Bounds without integrals for a soft Coulomb potential on the line

A particle on the line has H = −d²/dx² + V with V = −2/√(1 + x²) − 16/(1 + x²) (ħ²/2m = 1). E₀ is its lowest energy. Enclose E₀ between the extremes of local energies.

Bounds are rounded outwards (lower ones down, upper ones up). Gaps and percentages come from the rounded numbers as printed.

The ground state has no node, so work among even states. Put y = 1/√(1 + x²) ∈ (0, 1], so that y′ = −xy³, x² = 1/y² − 1 and V = −2y − 16y².

The positive function φ = exp(−∫W dx) has the local energy U = Hφ/φ = V + W′ − W². Barta's inequality gives E₀ ≥ inf U. If φ has finite energy, its energy is an average of U, so E₀ ≤ sup U too.

With W = axy, U = −a² − 2y + (a² − 16)y² + ay³, and inf U is largest near a = 3.49. For W = 7xy/2,
  W′ = 7y³/2 and W² = 49/4 − 49y²/4
  U = −49/4 − 2y − 15y²/4 + 7y³/2
  U + 12565/864 = 1981/864 − 2y − 15y²/4 + 7y³/2 = (y − 11/12)²(8/3 + 7y/2) + (5/96)(1 − y) ≥ 0
so E₀ ≥ −12565/864 > −14.543.

The same form can make sup U small instead. For W = 19xy/5,
  W′ = 19y³/5 and W² = 361/25 − 361y²/25
  U = −361/25 − 2y − 39y²/25 + 19y³/5
  −71/5 − U = 6/25 + 2y + 39y²/25 − 19y³/5 = (1 − y)(6/25 + 56y/25 + 19y²/5) ≥ 0
so E₀ ≤ −71/5 = −14.2. Here W → 19/5 as x → ∞, so φ decays.

So −14.543 ≤ E₀ ≤ −14.200, a gap of 9.8% of the zero-point energy (3.50). Numerically (uncertified) E₀ ≈ −14.5041. On the same scale the lower bound misses it by 1.1%, and the upper by 8.7%.